Blume–Capel model on the hyperoctagon lattice, with J₁, J₂ and D

The infinite hyperoctagon lattice has sites (1,0,−1), (0,0,0), (−1,1,0), (0,−1,1), repeated with periods (2,2,2), (2,−2,2) and (−2,2,2), with metric R² = x² + y² + z². Each site has a spin S = 0 or ±1, and H = Σ J SᵢSⱼ + Σ D Sᵢ², counting each pair once, with couplings labelled by symmetry class.

class | R² | example | pairs per site
1 | 2 | (0,0,0) to (−1,1,0) | 3/2
2 | 6 | (2,1,−1) to (0,0,0) | 3

Bound the ground-state energy per site, E₀, for (J₁, J₂, D) = (4, 1, 3), (4, 2, 1) and (5, 1, 5).

With spatial averages Q = ⟨S²⟩ and C = ⟨SᵢSⱼ⟩, the energy per site is E = (3/2)J₁C₁ + 3J₂C₂ + DQ. An inequality that holds in every state of a small cluster can be averaged over all the cluster's symmetry images. That makes it a linear constraint on these moments in any configuration, periodic or not. Below, a, b, c, … are the values on a cluster's sites, in order, and brackets give the classes of their pairs. Each step adds a constraint that the last optimum violates, and minimizes E again. The steps were picked from a wider search, with the final certificate known.

For (4, 1, 3), E = 3Q + 6C₁ + 3C₂. Term by term, E ≥ −9 at the moments (Q, C₁, C₂) = (0, −1, −1).
On the pair a (2,1,−1), b (0,0,0) [in class 2], a² + b² + 2ab ≥ 0 in all 3² states, so L₁ = Q + C₂ ≥ 0. It was −1 at the last optimum; now linear programming gives E ≥ −6 at (0, −1, 0).
On the centred triangle a (1,0,−1), b (0,0,0), c (−1,1,0), d (0,−1,1) [ab, bc, bd in class 1; ac, ad, cd in 2], 2b² + 2ab + ac + ad + 2bc + 2bd + cd ≥ −1 in all 3⁴ states, so L₂ = 1 + 2Q + 6C₁ + 3C₂ ≥ 0. It was −5; now E ≥ −1 at (0, −2/3, 1).
On the centred triangle a (1,0,−1), b (0,0,0), c (−1,1,0), d (0,−1,1), add these lines, whose means follow the arrows:
  6b² + a² + c² + d² → 9Q
  5(ab + bc + bd) → 15C₁
  2(ac + ad + cd) → 6C₂
Over 3⁴ states the least sum is 0, so L₃ = 3Q + 5C₁ + 2C₂ ≥ 0. It was −4/3; now E ≥ −6/11 at (5/11, −1/11, −5/11).
On the sites of L₃, add:
  2b² + a² + c² + d² → 5Q
  3(ab + bc + bd) → 9C₁
  2(ac + ad + cd) → 6C₂
Over 3⁴ states the least sum is 0, so L₄ = 5Q + 9C₁ + 6C₂ ≥ 0. It was −14/11; now E ≥ −1/3 at (2/3, −4/9, 1/9).
The certificate is E + 1/3 = (1/3)L₂ + (1/2)L₃ + (1/6)L₄, in which no term is negative. From above, a search of periodic cells suggests S = −1 where 6x + z ≡ 0, 2, 9, 11 mod 12; S = +1 for 3, 5, 6, 8; otherwise S = 0 (24-site cell). Per cell SᵢSⱼ sums to −16 over 36 and 8 over 72 pairs, which matches the optimum, so E₀ = −1/3.
Relative to the ordering energy (a uniformly random configuration’s energy minus this one’s), 2 + 1/3 = 7/3, the gap went 371%, 243%, 29%, 9.1%, 0, and dropping one constraint reopens it to 7.1% (L₂), 29% (L₃) or 9.1% (L₄). For general couplings the multipliers are (2J₁ − J₂ − 2D)/3 on L₂, (J₁ − 8J₂ + 2D)/4 on L₃ and (16J₂ + 2D − 5J₁)/12 on L₄. Varying D alone, the proof holds for 2 ≤ D ≤ 7/2. Below 2 the structure is beaten by S = −1 where 2x + y ≡ 0, 1 mod 4; otherwise S = +1 (8-site cell), with moments (1, −1, 1). Above 7/2 it is beaten by S = 0 everywhere, with moments (0, 0, 0).

For (4, 2, 1), E = Q + 6C₁ + 6C₂. With L₁ to L₄, E ≥ −13/3 at (1, 1/9, −1).
On (1,0,−1), (−1,1,0), (0,−1,1) [all pairs in class 2], ab + ac + bc ≥ −1 in all 3³ states, so L₅ = 1 + 3C₂ ≥ 0. It was −2; now E ≥ −3 at (1, −1/3, −1/3).
The certificate is E + 3 = (2/3)L₄ + (2/3)L₅ + (7/3)(1 − Q). Take S = −1 where x ≡ 0 mod 2; otherwise S = +1 (4-site cell). Per cell SᵢSⱼ sums to −2 over 6 and −4 over 12 pairs, which matches the optimum, so E₀ = −3.
Relative to the ordering energy, 2/3 + 3 = 11/3, the gap went 36%, 0, and dropping one constraint reopens it to 36% (L₅). Dropping just L₄ costs nothing. As C₁ = −1/3 + (1/9)L₄ − (2/9)L₅ + (5/9)(1 − Q), any configuration within ε of E₀ has −1/3 − (1/3)ε ≤ C₁ ≤ −1/3 + (5/21)ε.

For (5, 1, 5), E = 5Q + (15/2)C₁ + 3C₂. With L₁ to L₅, E ≥ 0 at (0, −2/5, 1).
The certificate is E = (3/2)L₃ + (1/2)Q. Take S = 0 everywhere. Per cell SᵢSⱼ sums to 0 over 6 and 0 over 12 pairs, and the moments are (0, 0, 0), so E₀ = 0.
Relative to the ordering energy, 10/3, dropping one constraint reopens the gap to 60% (L₃).

The searches whose results were kept took 0.4 s.